Three Coulomb attractions of strengths 1, 1 and 3 between masses 1, 6 and 6

In the 3D continuum (ħ = 1), three particles with masses 1, 6 and 6 have
H = p₁²/2 + p₂²/12 + p₃²/12 − 1/r₁₂ − 1/r₁₃ − 3/r₂₃.
E is the bottom of the spectrum at zero total momentum, with no exchange symmetry imposed.

Final and intermediate bounds are rounded outwards (lower ones down, upper ones up), with their coefficients rounded in the safe direction. Gaps come from the printed bounds.

1. Pairs. If the momentum k is conjugate to a separation r, then ak² − g/r is a hydrogen atom, so at least −g²/(4a). A sum of such terms is at least the sum of their minima. If each particle splits its kinetic energy equally among its pairs, they get a = 7/24, 7/24, 1/12, and E ≥ −(2/(7/24) + 9/(1/12))/4 = −201/7 ≥ −28.72.

2. Pairs at zero total momentum. Each of these momenta is conjugate to its pair's separation, and is squared using p₁ + p₂ + p₃ = 0:
k₁₂ = 0.98p₁ − p₂/50, k₁₂² = 0.98p₁² + p₂²/50 − 0.0196p₃²
k₁₃ = 0.98p₁ − p₃/50, k₁₃² = 0.98p₁² − 0.0196p₂² + p₃²/50
k₂₃ = p₂/2 − p₃/2, k₂₃² = −p₁²/4 + p₂²/2 + p₃²/2
The kinetic energy is at least 0.276k₁₂² + 0.276k₁₃² + 0.166k₂₃², term by term:
p₁²: 0.98·0.276 + 0.98·0.276 − (1/4)·0.166 ≤ 1/2
p₂²: 0.02·0.276 − 0.0196·0.276 + (1/2)·0.166 ≤ 1/12
p₃²: −0.0196·0.276 + 0.02·0.276 + (1/2)·0.166 ≤ 1/12
So E ≥ −(2/0.276 + 9/0.166)/4 ≥ −15.37.

3. Local energy. The positive ψ = exp(−6r₁₂/7 − 6r₁₃/7 − 9r₂₃) cancels every 1/r, and by Barta's inequality E is at least the least value of
Hψ/ψ = −3/7 − 3/7 − 27/2 − (36/49)·cos θ₁ − (9/7)·cos θ₂ − (9/7)·cos θ₃,
where θᵢ is the triangle's angle at i. With unit vectors eᵢ along the opposite sides, taken round the triangle, Σ wᵢ cos θᵢ = w₁w₂w₃(Σ 1/wᵢ² − |Σ eᵢ/wᵢ|²)/2. Dropping the square leaves ((9/7)·(9/7)/(36/49) + (9/7)·(36/49)/(9/7) + (9/7)·(36/49)/(9/7))/2 = 729/392. So E ≥ −16.22.

4. A trial state. Any state's mean energy bounds E from above. Put r₁₂ = x + y, r₁₃ = x + z, r₂₃ = y + z, with volume r₁₂r₁₃r₂₃ dx dy dz. For the weight exp(−αx − βy − γz), let Π = αβγ. In units of 1/Π³, the overlap (the integral of 1) is 2(α + β + γ)(αβ + αγ + βγ) − 4Π, and the integral of 1/r₁₂ is 2α²β² + (α + β + γ)Π. By parts, ψ = e^(−F) has ⟨p²⟩ = ⟨∇²F⟩/2. Take ψ = exp(−r₁₂/2 − r₁₃/2 − 9r₂₃/2).
ψ² has (α, β, γ) = (2, 10, 10), Π = 200 and overlap 2·22·140 − 4·200 = 5360. 1/r₁₂ gives 2·20² + 4400 = 5200, 1/r₁₃ gives 2·20² + 4400 = 5200 and 1/r₂₃ gives 2·100² + 4400 = 24400.
Then p₁² gives (1/2)·5200 + (1/2)·5200 = 5200, p₂² gives (1/2)·5200 + (9/2)·24400 = 112400 and p₃² gives (1/2)·5200 + (9/2)·24400 = 112400. The kinetic energy is (1/2)·5200 + (1/12)·112400 + (1/12)·112400 = 64000/3 and the net attraction is 5200 + 5200 + 3·24400 = 83600.
Multiplying the exponents by λ gives ⟨H⟩ ≤ 3.9801λ² − 15.597λ. At λ ≈ 1.959, E ≤ −15.597²/(4·3.9801) ≤ −15.28.

Result: −15.37 ≤ E ≤ −15.28. Relative to the trial state's total binding, 15.28, the gaps are 88.0% (equal shares), 0.59% (tuned shares) and 6.2% (local energy). A large basis gives −15.30 (uncertified), 0.07 above the lower bound and 0.02 below the upper.

Since ⟨k²⟩ ≥ ⟨1/r⟩², step 2 also shows that the true ground state has Σ a(⟨1/r⟩ − g/(2a))² ≤ 15.37 − 15.28 = 0.09. Hence
⟨1/r₁₂⟩ lies within √(0.09/0.276) of 1/(2·0.276), so between 1.24 and 2.39; the trial state has 1.90.
⟨1/r₁₃⟩ lies within √(0.09/0.276) of 1/(2·0.276), so between 1.24 and 2.39; the trial state has 1.90.
⟨1/r₂₃⟩ lies within √(0.09/0.166) of 3/(2·0.166), so between 8.29 and 9.78; the trial state has 8.92.

Second case. Three particles with masses 1, 6 and 6 have
H = p₁²/2 + p₂²/12 + p₃²/12 − 1/r₁₂ − 1/r₁₃ − 6/r₂₃.

1. Pairs. If each particle splits its kinetic energy equally among its pairs, they get a = 7/24, 7/24, 1/12, and E ≥ −(2/(7/24) + 36/(1/12))/4 = −768/7 ≥ −109.72.

2. Pairs at zero total momentum.
k₁₂ = 0.99p₁ − p₂/100, k₁₂² = 0.99p₁² + p₂²/100 − 0.0099p₃²
k₁₃ = 0.99p₁ − p₃/100, k₁₃² = 0.99p₁² − 0.0099p₂² + p₃²/100
k₂₃ = p₂/2 − p₃/2, k₂₃² = −p₁²/4 + p₂²/2 + p₃²/2
The kinetic energy is at least 0.273k₁₂² + 0.273k₁₃² + 0.166k₂₃², term by term:
p₁²: 0.99·0.273 + 0.99·0.273 − (1/4)·0.166 ≤ 1/2
p₂²: 0.01·0.273 − 0.0099·0.273 + (1/2)·0.166 ≤ 1/12
p₃²: −0.0099·0.273 + 0.01·0.273 + (1/2)·0.166 ≤ 1/12
So E ≥ −(2/0.273 + 36/0.166)/4 ≥ −56.05.

3. Local energy. The positive ψ = exp(−6r₁₂/7 − 6r₁₃/7 − 18r₂₃) cancels every 1/r, and by Barta's inequality E is at least the least value of
Hψ/ψ = −3/7 − 3/7 − 54 − (36/49)·cos θ₁ − (18/7)·cos θ₂ − (18/7)·cos θ₃,
where θᵢ is the triangle's angle at i. With unit vectors eᵢ along the opposite sides, taken round the triangle, Σ wᵢ cos θᵢ = w₁w₂w₃(Σ 1/wᵢ² − |Σ eᵢ/wᵢ|²)/2. Here that vector's length is at least 49/36 − 7/18 − 7/18 ≥ 0, so the cosine terms are largest on a line with particle 1 in the middle, where they give 18/7 + 18/7 − 36/49 = 216/49. So E ≥ −59.27.

4. A trial state. Take ψ = exp(−r₁₂/2 − r₁₃/2 − 17r₂₃/2).
ψ² has (α, β, γ) = (2, 18, 18), Π = 648 and overlap 2·38·396 − 4·648 = 27504. 1/r₁₂ gives 2·36² + 24624 = 27216, 1/r₁₃ gives 2·36² + 24624 = 27216 and 1/r₂₃ gives 2·324² + 24624 = 234576.
Then p₁² gives (1/2)·27216 + (1/2)·27216 = 27216, p₂² gives (1/2)·27216 + (17/2)·234576 = 2007504 and p₃² gives (1/2)·27216 + (17/2)·234576 = 2007504. The kinetic energy is (1/2)·27216 + (1/12)·2007504 + (1/12)·2007504 = 348192 and the net attraction is 27216 + 27216 + 6·234576 = 1461888.
Multiplying the exponents by λ gives ⟨H⟩ ≤ 12.660λ² − 53.151λ. At λ ≈ 2.099, E ≤ −53.151²/(4·12.660) ≤ −55.78.

Result: −56.05 ≤ E ≤ −55.78. Relative to the trial state's total binding, 55.78, the gaps are 96.7% (equal shares), 0.48% (tuned shares) and 6.3% (local energy). A large basis gives −55.83 (uncertified).

Since ⟨k²⟩ ≥ ⟨1/r⟩², step 2 also shows that the true ground state has Σ a(⟨1/r⟩ − g/(2a))² ≤ 56.05 − 55.78 = 0.27. Hence
⟨1/r₁₂⟩ lies within √(0.27/0.273) of 1/(2·0.273), so between 0.83 and 2.83; the trial state has 2.08.
⟨1/r₁₃⟩ lies within √(0.27/0.273) of 1/(2·0.273), so between 0.83 and 2.83; the trial state has 2.08.
⟨1/r₂₃⟩ lies within √(0.27/0.166) of 6/(2·0.166), so between 16.7 and 19.4; the trial state has 17.9.

Third case. Three particles with masses 1, 6 and 6 have
H = p₁²/2 + p₂²/12 + p₃²/12 − 1/r₁₂ − 3/r₁₃ − 2/r₂₃.

1. Pairs. If each particle splits its kinetic energy equally among its pairs, they get a = 7/24, 7/24, 1/12, and E ≥ −(1/(7/24) + 9/(7/24) + 4/(1/12))/4 = −144/7 ≥ −20.58.

2. Pairs at zero total momentum.
k₁₂ = 5p₁/6 − p₂/6, k₁₂² = 5p₁²/6 + p₂²/6 − 5p₃²/36
k₁₃ = 0.9p₁ − p₃/10, k₁₃² = 0.9p₁² − 0.09p₂² + p₃²/10
k₂₃ = 0.6p₂ − 0.4p₃, k₂₃² = −0.24p₁² + 0.6p₂² + 0.4p₃²
The kinetic energy is at least 0.17k₁₂² + 0.44k₁₃² + 0.157k₂₃², term by term:
p₁²: (5/6)·0.17 + 0.9·0.44 − 0.24·0.157 ≤ 1/2
p₂²: (1/6)·0.17 − 0.09·0.44 + 0.6·0.157 ≤ 1/12
p₃²: −(5/36)·0.17 + 0.1·0.44 + 0.4·0.157 ≤ 1/12
So E ≥ −(1/0.17 + 9/0.44 + 4/0.157)/4 ≥ −12.96.

3. Local energy. The positive ψ = exp(−6r₁₂/7 − 18r₁₃/7 − 6r₂₃) cancels every 1/r, and by Barta's inequality E is at least the least value of
Hψ/ψ = −3/7 − 27/7 − 6 − (108/49)·cos θ₁ − (6/7)·cos θ₂ − (18/7)·cos θ₃,
where θᵢ is the triangle's angle at i. With unit vectors eᵢ along the opposite sides, taken round the triangle, Σ wᵢ cos θᵢ = w₁w₂w₃(Σ 1/wᵢ² − |Σ eᵢ/wᵢ|²)/2. Here that vector's length is at least 7/6 − 7/18 − 49/108 ≥ 0, so the cosine terms are largest on a line with particle 2 in the middle, where they give 18/7 + 108/49 − 6/7 = 192/49. So E ≥ −14.21.

4. A trial state. Take ψ = exp(−r₁₂/2 − r₁₃ − 5r₂₃/2).
ψ² has (α, β, γ) = (3, 6, 7), Π = 126 and overlap 2·16·81 − 4·126 = 2088. 1/r₁₂ gives 2·18² + 2016 = 2664, 1/r₁₃ gives 2·21² + 2016 = 2898 and 1/r₂₃ gives 2·42² + 2016 = 5544.
Then p₁² gives (1/2)·2664 + 2898 = 4230, p₂² gives (1/2)·2664 + (5/2)·5544 = 15192 and p₃² gives 2898 + (5/2)·5544 = 16758. The kinetic energy is (1/2)·4230 + (1/12)·15192 + (1/12)·16758 = 9555/2 and the net attraction is 2664 + 3·2898 + 2·5544 = 22446.
Multiplying the exponents by λ gives ⟨H⟩ ≤ 2.2881λ² − 10.75λ. At λ ≈ 2.349, E ≤ −10.75²/(4·2.2881) ≤ −12.62.

Result: −12.96 ≤ E ≤ −12.62. Relative to the trial state's total binding, 12.62, the gaps are 63.1% (equal shares), 2.7% (tuned shares) and 12.6% (local energy). A large basis gives −12.65 (uncertified).

Since ⟨k²⟩ ≥ ⟨1/r⟩², step 2 also shows that the true ground state has Σ a(⟨1/r⟩ − g/(2a))² ≤ 12.96 − 12.62 = 0.34. Hence
⟨1/r₁₂⟩ lies within √(0.34/0.17) of 1/(2·0.17), so between 1.52 and 4.36; the trial state has 3.00.
⟨1/r₁₃⟩ lies within √(0.34/0.44) of 3/(2·0.44), so between 2.53 and 4.29; the trial state has 3.26.
⟨1/r₂₃⟩ lies within √(0.34/0.157) of 2/(2·0.157), so between 4.89 and 7.85; the trial state has 6.24.